Heisenberg network of six spins with a staggered mode

With Pauli matrices X, Y, Z, and no cut-off on the quanta, whose energy is the unit,
H = h + a†a + gV(a + a†), g = 0.4,
h = 0.5(X₁ + X₂ + X₃ + X₄ + X₅ + X₆) + X₁X₂ + Y₁Y₂ + Z₁Z₂ + X₂X₃ + Y₂Y₃ + Z₂Z₃ + X₂X₄ + Y₂Y₄ + Z₂Z₄ + X₂X₅ + Y₂Y₅ + Z₂Z₅ + X₂X₆ + Y₂Y₆ + Z₂Z₆ + X₃X₄ + Y₃Y₄ + Z₃Z₄ + X₃X₆ + Y₃Y₆ + Z₃Z₆ + X₄X₅ + Y₄Y₅ + Z₄Z₅ + X₄X₆ + Y₄Y₆ + Z₄Z₆ + X₅X₆ + Y₅Y₆ + Z₅Z₆,
V = Z₁ − Z₂ + Z₃ + Z₄ + Z₅ + Z₆.
Enclose the lowest energy E.

Bounds, which may include a small safety margin, are rounded outwards (lower ones down, upper ones up). Gaps come from the printed numbers.

h has the lowest level −10.000. With |A|² = A†A, dropping |a + gV|² leaves h − 0.16V² ≥ −10.640, where
V² = 6 − 2(Z₁Z₂ − Z₁Z₃ − Z₁Z₄ − Z₁Z₅ − Z₁Z₆ + Z₂Z₃ + Z₂Z₄ + Z₂Z₅ + Z₂Z₆ − Z₃Z₄ − Z₃Z₅ − Z₃Z₆ − Z₄Z₅ − Z₄Z₆ − Z₅Z₆).
The bound ignores the commutators
C = [h, V] = −i(Y₁ − Y₂ + Y₃ + Y₄ + Y₅ + Y₆) + 4i(X₁Y₂ − Y₁X₂ − X₂Y₃ + Y₂X₃ − X₂Y₄ + Y₂X₄ − X₂Y₅ + Y₂X₅ − X₂Y₆ + Y₂X₆),
D = [V, C] = −2(X₁ + X₂ + X₃ + X₄ + X₅ + X₆) − 16(X₁X₂ + Y₁Y₂ + X₂X₃ + Y₂Y₃ + X₂X₄ + Y₂Y₄ + X₂X₅ + Y₂Y₅ + X₂X₆ + Y₂Y₆),
C†C = 166 + 8(X₁ + X₃ + X₄ + X₅ + X₆) + 40X₂ − 2(Y₁Y₂ + Y₂Y₃ + Y₂Y₄ + Y₂Y₅ + Y₂Y₆) − 32(Z₁Z₂ − X₁X₃ − X₁X₄ − X₁X₅ − X₁X₆ + Z₂Z₃ + Z₂Z₄ + Z₂Z₅ + Z₂Z₆ − X₃X₄ − X₃X₅ − X₃X₆ − X₄X₅ − X₄X₆ − X₅X₆) + 34(Y₁Y₃ + Y₁Y₄ + Y₁Y₅ + Y₁Y₆ + Y₃Y₄ + Y₃Y₅ + Y₃Y₆ + Y₄Y₅ + Y₄Y₆ + Y₅Y₆) − 8(X₁Y₂Y₃ + Y₁Y₂X₃ + X₁Y₂Y₄ + Y₁Y₂X₄ + X₁Y₂Y₅ + Y₁Y₂X₅ + X₁Y₂Y₆ + Y₁Y₂X₆ + Y₂X₃Y₄ + Y₂Y₃X₄ + Y₂X₃Y₅ + Y₂Y₃X₅ + Y₂X₃Y₆ + Y₂Y₃X₆ + Y₂X₄Y₅ + Y₂Y₄X₅ + Y₂X₄Y₆ + Y₂Y₄X₆ + Y₂X₅Y₆ + Y₂Y₅X₆) + 16(Y₁X₂Y₃ + Y₁X₂Y₄ + Y₁X₂Y₅ + Y₁X₂Y₆ + X₂Y₃Y₄ + X₂Y₃Y₅ + X₂Y₃Y₆ + X₂Y₄Y₅ + X₂Y₄Y₆ + X₂Y₅Y₆).

Eigenstates have ⟨[H, Va]⟩ = ⟨(C − V)a − gV²⟩ = 0. Adding cg times this and its adjoint turns the square into |a + g(1 − c)V − gcC|², and leaves h − g²[(1 + c²)V² − c(1 − c)D + c²C†C]. Its lowest level, a lower bound on E for any c, is at least −10.502 at c = 0.03, −10.426 at 0.05, −10.295 at 0.1, −10.315 at 0.15 and −10.638 at 0.2 (near the best of eleven values tried, 10 ms in all). For c = 0.1 the operator is
h − 0.1616V² + 0.0144D − 0.0016C†C.

The adiabatic bound works with the coordinate q = (a + a†)/2 instead. The zero-point energy of an oscillator of frequency κ gives a†a ≥ (1 − κ²)q² − (1 − κ)/2, and what is left can be minimized at each q. The lowest level of h + 0.8qV is concave in q, so it lies above its chords, and its slope is at most 4.8 in size. At q = 0, ±0.4, …, ±2.8 it is at least −10.001, −10.107, −10.394, −11.342, −12.44, −13.58, −14.746, −15.933. With κ = 0.2 the worst piece is −10.001 − 0.265q + 0.96q² − 0.4, at q ≈ 0.138, so E ≥ −10.420. A finer and wider grid gives −10.404 at κ = 0.2, and a coherent state at q = 0 gives E ≤ −9.999.

Ritz gives −10.129 with 1 quantum, −10.1469 with 2 and −10.150095 with 4. From below, E ≥ x if every 64×64 pivot Fₙ = h + n − x − (n + 1)g²VFₙ₊₁⁻¹V is positive, where a completed square shows Fₙ ≥ n/2 for large n. With that and Ritz at 32 quanta, E is in [−10.1501328, −10.1501327] (0.1 s). Relative to the shift from h's level (≈ 0.150) the gaps are 327% (square), 97% (commutator) and 169% (adiabatic).

uncertified means | h | V² | D | C†C
lowest level at c = 0 | −10.00 | 4.00 | 32.00 | 68.00
at c = 0.1 | −10.00 | 4.00 | 32.00 | 68.00
Ritz state, with ⟨a†a⟩ ≈ 0.062 | −9.87 | 3.99 | 29.83 | 67.57

As g varies, with the lower bounds on the left:
g | square | commutator (c) | adiabatic (κ) | E | coherent state
0.1 | −10.040 | −10.016 (0.15) | −10.021 (0.96) | [−10.009, −10.008] | −9.999
0.2 | −10.160 | −10.062 (0.15) | −10.076 (0.85) | [−10.035, −10.034] | −9.999
0.3 | −10.360 | −10.139 (0.15) | −10.176 (0.65) | [−10.080, −10.079] | −9.999
0.4 | −10.640 | −10.295 (0.1) | −10.404 (0.2) | [−10.151, −10.150] | −9.999
0.6 | −14.081 | −13.891 (0.03) | −14.349 (0) | [−13.857, −13.856] | −13.848
0.8 | −23.812 | −23.652 (0.02) | −24.125 (0) | [−23.629, −23.628] | −23.624